Moment hierarchy for the spin-3/2 Heisenberg model on the J₁–J₂ kagome lattice, J = (1, 0.8)

Spins 3/2 sit on the infinite J₁–J₂ kagome lattice. Its 2D cell has three sites (A1 to A3), and A2(1,−1) is A2 shifted by (1,−1) cells. Each cell's twelve bonds form two symmetry classes:
class 1, J₁ = 1: A1–A2, A1–A2(1,−1), A1–A3, A1–A3(0,−1), A2–A3, A2–A3(−1,0) (first neighbours, making a connected net)
class 2, J₂ = 0.8: A1–A2(1,0), A1–A2(0,−1), A1–A3(−1,0), A1–A3(1,−1), A2–A3(0,−1), A2–A3(−1,1) (second neighbours, making separate nets)
H = Σ J Sᵢ·Sⱼ counts each bond once, with ħ = 1. Bound the ground-state energy per site, e.

Bounds and proved ranges are rounded outwards (lower ends down, upper ends up), and a tiny safety margin can shift even round values. Gaps and percentages come from the printed numbers.

Let c₁, c₂ be the means of ⟨S·S⟩ over each class. Then e = 2c₁ + 1.6 c₂. Adding angular momenta shows 4c₁ + 4c₂ ≥ −27/2 on a square pyramid (A1, A2, A2(0,−1), A3(−1,0), A3(0,−1)) and 6c₁ + 2c₂ ≥ −27/2 on a square pyramid (A1, A2, A2(1,−1), A3, A3(0,−1)). Multiplying by 0.35 and 0.1 and summing gives e ≥ −6.0750.

Any state bounds e from above. These repeat a unit along the given cell vectors, perhaps with commuting or disjoint gates on top, so that interval arithmetic can evaluate them on the infinite lattice.
optimized unit | repeated by | e ≤
three unentangled spins | (1,0) (0,1) | −4.05 + 10⁻⁶
three spins with 12 commuting gates exp(−iθSᶻSᶻ), one a bond, in local axes | (1,0) (0,1) | −4.3978
three 8-site clusters | (2,0) (2,−4) | −4.2569
three 8-site clusters joined by ten 2-site gates | (3,−2) (1,2) | −4.3193

The matrix ⟨P†Q⟩ over any list of operators is positive semidefinite in every state. A ground state averaged over symmetries keeps its energy, so entries can be equated under translations and 12 point operations, and many vanish or coincide by spin symmetries and time reversal. Optimizing over the remaining entries, or moments, is a semidefinite program, whose dual certificate is verified in interval arithmetic. The list is centred on A1, with 1 included, and reach is the sum of an operator's sites' distances from the centre, in bonds. For example, with A1, A2, A2(1,0) as sites 0 to 2, the matrix's real part, summed over components, includes
P \ Q | S₀ | S₁ | S₂ | iS₀×S₁ | iS₀×S₂
S₀ | 15/4 | c₁ | c₂ | −c₁ | −c₂
S₁ | c₁ | 15/4 | ⟨S₁·S₂⟩ | c₁ | 0
S₂ | c₂ | ⟨S₁·S₂⟩ | 15/4 | 0 | c₂
iS₀×S₁ | −c₁ | c₁ | 0 | 225/16 − c₁ − ⟨(S₀·S₁)²⟩ | (15/4)⟨S₁·S₂⟩ − Re⟨(S₀·S₁)(S₀·S₂)⟩
iS₀×S₂ | −c₂ | 0 | c₂ | (15/4)⟨S₁·S₂⟩ − Re⟨(S₀·S₁)(S₀·S₂)⟩ | 225/16 − c₂ − ⟨(S₀·S₂)²⟩

rung | operators added (how many) | moments | e ≥ | relative gap to −4.3978 | uncertified c₁, c₂ | seconds
1 | Sᵢ to reach 1 (9) | 7 | −6.7501 | 53% | −1.88, −1.88 | <0.1
2 | Sᵢ to reach 2 (31) | 24 | −6.7501 | 53% | −1.88, −1.88 | <0.1
3 | Sᵢ·Sⱼ on bonds to reach 3 (54) | 144 | −6.7501 | 53% | −1.88, −1.88 | <0.1
4 | Sᵢ×Sⱼ on bonds to reach 3 (54) | 347 | −4.8423 | 10% | −1.35, −1.34 | 0.2
5 | rank-2 SᵢSⱼ on bonds to reach 3 (54) | 347 | −4.8423 | 10% | −1.35, −1.34 | 0.2
6 | products of spins two steps apart to reach 2 (120) | 1033 | −4.6433 | 5.6% | −1.29, −1.28 | 1
7 | three-spin products to reach 2 (112) | 1278 | −4.6199 | 5.1% | −1.29, −1.27 | 2
8 | Sᵢ to reach 6 (257); Sᵢ·Sⱼ on bonds to reach 5 (158); products of spins two steps apart to reach 3 (336) | 6944 | −4.5807 | 4.2% | −1.28, −1.26 | 100
Rank 2 is the symmetric traceless part of the tensor product, and pairs two steps apart get all three products. Three-spin products live on connected triples, as Sᵢ(Sⱼ·Sₖ) and Sᵢ·(Sⱼ×Sₖ). The levels of a triangle require 3c₂ ≥ −5.25, but rungs 1, 2 and 3 have −5.64, −5.64 and −5.64. Rung 4 has −4.02.

Starting from rung 7's −4.6199, each group of operators is either dropped or extended by one shell, and the extensions' gains were used to choose rung 8:
operators | e ≥ if dropped | next reach (how many) | moments | e ≥ if extended
Sᵢ | −4.7262 | 3 (67) | 1676 | −4.6066
Sᵢ·Sⱼ on bonds | −4.6544 | 4 (90) | 1494 | −4.6185
Sᵢ×Sⱼ on bonds | −4.6942 | 4 (90) | 1709 | −4.6181
rank-2 SᵢSⱼ on bonds | −4.6199 | 4 (90) | 1925 | −4.6199
products of spins two steps apart | −4.6898 | 3 (336) | 2642 | −4.6067
three-spin products | −4.6433 | not run | – | –
Dropping Sᵢ costs most, 0.1063 or 48% of that rung's gap.

Rung 8 raises the −6.0750 worked out above to −4.5807, with a separate certificate that isn't printed. So −4.5807 ≤ e ≤ −4.3978, which is 0.3478 to 0.5307 below the unentangled state's −4.05. Minimizing and maximizing a mean under rung 7 and e ≤ −4.3978 bounds it too.
symmetry-averaged mean | rung 8, uncertified | best trial state | proved range
c₁ | −1.280 | −1.240 | −1.420 to −1.052
c₂ | −1.262 | −1.199 | −1.433 to −0.973
S·S on A1–A1(1,0) (2 steps) | 2.097 | not run | ≥ 1.649
S·S on A1–A1(0,1) (2 steps) | 2.035 | not run | 1.339 to 2.248 (valid, but the solve stopped short)
S·S on A1–A1(1,−2) (3 steps) | 1.865 | not run | ≥ −0.531 (valid, but the solve stopped short)
S·S on A1–A2(2,0) (3 steps) | −1.025 | not run | −1.377 to −0.343
S·S on A1–A3(0,2) (4 steps) | −0.905 | not run | not run

At other values of the spin S, rung 7 and a state with commuting gates, its repeating unit and angles chosen afresh for each row, give these bounds, beside the rung's uncertified means, all divided by S²:
S | e/S² ≥ | e/S² ≤ | relative gap | c₁ | c₂ | S·S on A1–A1(1,0)
1/2 | −2.6308 | −2.2639 | 16% | −0.74 | −0.72 | 0.84
1 | −2.1921 | −2.0321 | 7.9% | −0.61 | −0.60 | 0.92
2 | −1.9864 | −1.9158 | 3.7% | −0.55 | −0.55 | 0.96
5/2 | −1.9472 | −1.8926 | 2.9% | −0.54 | −0.54 | 0.97
3 | −1.9215 | −1.8771 | 2.4% | −0.54 | −0.53 | 0.97